A particle in a polyiamond of 32 triangles

·· ·· ▲A ·· ▲B ·· ▲C ·· ··
▼D ▲E ▼F ▲G ▼H ▲I ▼J ▲K ··
·· ▼L ▲M ▼N ▲O ▼P ▲Q ▼R ▲S
▼T ▲U ▼V ▲W ▼X ▲Y ▼Z ▲a ··
·· ·· ▲b ▼c ▲d ▼e ▲f ·· ··

These equilateral triangles of side 1 are joined along their common edges. Bound the lowest eigenvalue λ₁ of the continuum −∇² with hard walls. Which corners limit the accuracy?

Bounds are rounded outwards (lower ones down, upper ones up), and the tabulated levels μ are rounded down. Gaps come from the printed bounds.

The area is 8√3, so Faber–Krahn gives λ₁ ≥ 1.311. Along the three lattice directions, chord lengths ℓ are at most (5, 5, 4) in O and X; (5, 4, 4) in G, I, N, P, W and Y; (4, 4, 4) in H, M, Q, V and Z. Each chord costs at least π²/ℓ², |∇ψ|² is 2/3 of the three squared derivatives' sum, and no triangle, listed or not, has a smaller Σ1/ℓ² than the first, so λ₁ ≥ (2π²/3)(1/25 + 1/25 + 1/16) ≥ 0.9376.

Crouzeix–Raviart functions are linear on each triangle and match only at edge midpoints. Their lowest level μ obeys μu = 16u − 4s, where s sums u over the other edges of an edge's two triangles. By Collatz–Wielandt, the largest s/u for any positive u on the 37 inner edges bounds μ from below:

edge | u | s | s/u ≤
AF | 22 | 30 + 48 = 78 | 3.546
BH | 30 | 55 + 54 = 109 | 3.634
CJ | 19 | 45 + 24 = 69 | 3.632
DE | 15 | 30 + 23 = 53 | 3.534
EF | 30 | 22 + 15 + 23 + 48 = 108 | 3.600
EL | 23 | 15 + 30 + 39 = 84 | 3.653
FG | 48 | 22 + 30 + 55 + 69 = 176 | 3.667
GH | 55 | 30 + 48 + 69 + 54 = 201 | 3.655
GN | 69 | 48 + 55 + 67 + 82 = 252 | 3.653
HI | 54 | 30 + 55 + 45 + 68 = 198 | 3.667
IJ | 45 | 19 + 54 + 68 + 24 = 165 | 3.667
IP | 68 | 54 + 45 + 82 + 68 = 249 | 3.662
JK | 24 | 19 + 45 + 24 = 88 | 3.667
KR | 24 | 24 + 45 + 19 = 88 | 3.667
LM | 39 | 23 + 67 + 53 = 143 | 3.667
MN | 67 | 69 + 39 + 53 + 82 = 243 | 3.627
MV | 53 | 39 + 67 + 32 + 54 = 192 | 3.623
NO | 82 | 69 + 67 + 82 + 82 = 300 | 3.659
OP | 82 | 68 + 82 + 82 + 68 = 300 | 3.659
OX | 82 | 82 + 82 + 68 + 68 = 300 | 3.659
PQ | 68 | 68 + 82 + 45 + 54 = 249 | 3.662
QR | 45 | 24 + 68 + 54 + 19 = 165 | 3.667
QZ | 54 | 68 + 45 + 54 + 30 = 197 | 3.649
RS | 19 | 24 + 45 = 69 | 3.632
TU | 9 | 32 | 3.556
UV | 32 | 53 + 9 + 54 = 116 | 3.625
VW | 54 | 53 + 32 + 68 + 45 = 198 | 3.667
WX | 68 | 82 + 54 + 45 + 68 = 249 | 3.662
Wc | 45 | 54 + 68 + 19 + 24 = 165 | 3.667
XY | 68 | 82 + 68 + 54 + 45 = 249 | 3.662
YZ | 54 | 54 + 68 + 45 + 30 = 197 | 3.649
Ye | 45 | 68 + 54 + 24 + 19 = 165 | 3.667
Za | 30 | 54 + 54 = 108 | 3.600
bc | 19 | 45 + 24 = 69 | 3.632
cd | 24 | 45 + 19 + 24 = 88 | 3.667
de | 24 | 45 + 24 + 19 = 88 | 3.667
ef | 19 | 45 + 24 = 69 | 3.632

So μ ≥ 16 − 4×11/3 = 4/3, from FG, HI, IJ, JK, KR, LM, QR, VW, Wc, Ye, cd and de. Liu's bound 1/λ₁ ≤ 1/μ + (0.1893h)² allows for what such functions miss on triangles of side h. With h = 1 it gives λ₁ ≥ 1.272. From above, take a continuous piecewise linear ψ with these values on the lattice with h = 1/2, where dots lie on the wall:

             ·       ·       ·
           ·   ·   ·   ·   ·   ·
 ·   ·   ·   2   ·   3   ·   2   ·
   ·   2   5   7   9   9   7   4   ·
     ·   4   9  13  15  13   9   4   ·
       ·   7  13  17  17  13   7   2   ·
 ·   ·   ·   9  15  17  15   9   ·   ·   ·
   ·   1   3   9  13  13   9   3   ·
     ·   ·   ·   7   9   7   ·   ·   ·
           ·   2   4   4   2   ·
         ·   ·   ·   ·   ·   ·   ·

With Σψ² = 3736 and Σψψ′ = 9906 over neighbouring pairs, λ₁ ≤ 32(11208 − 9906)/(11208 + 9906) ≤ 1.974. On finer meshes, the same two methods give:

h | edges | μ | lower | upper | gap/upper | time
1/2 | 170 | 1.598 | 1.575 | 1.964 | 20% | 20 ms
1/4 | 724 | 1.6894 | 1.683 | 1.835 | 8.3% | 30 ms
1/8 | 2984 | 1.7279 | 1.726 | 1.788 | 3.5% | 70 ms
1/16 | 12112 | 1.744 | 1.743 | 1.770 | 1.5% | 0.9 s (also bounding λ₂ to λ₅)

The finest mesh also proves λ₂ ≥ ρ = 4.18. For a normalized trial state u of energy Λ < ρ and a field σ with div σ = −Λu, let η² = ∫|σ − ∇u|². Lehmann–Goerisch gives 1/λ₁ ≤ 1/Λ + ρη²/(Λ²(ρ − Λ)).

degree | triangles | η² | lower | upper Λ | gap/upper | time
2 | 128 | 0.0496 | 1.708 | 1.791 | 4.6% | 20 ms
4 | 128 | 0.013 | 1.742 | 1.765 | 1.3% | 30 ms
2 | 268, graded | 0.0064 | 1.751 | 1.7622 | 0.64% | 30 ms
4 | 408, graded | 6.0×10⁻⁵ | 1.75659 | 1.756701 | 0.0063% | 90 ms

At a corner of angle θ, ψ grows as r to the power 180°/θ. With degree 4 and no grading, the small triangles that touch singular corners hold these shares of η²:

corner shared by | angle | exponent | share
ABFGH | 300° | 3/5 | 17.3%
UVWbc | 300° | 3/5 | 17.3%
QRSZa | 300° | 3/5 | 17.2%
YZaef | 300° | 3/5 | 17.2%
BCHIJ | 300° | 3/5 | 17.1%
LMTUV | 300° | 3/5 | 12.8%
ADEF | 240° | 3/4 | 0.7%
TU | 120° | 3/2 | <0.1%

The rest of the mesh holds 0.4%.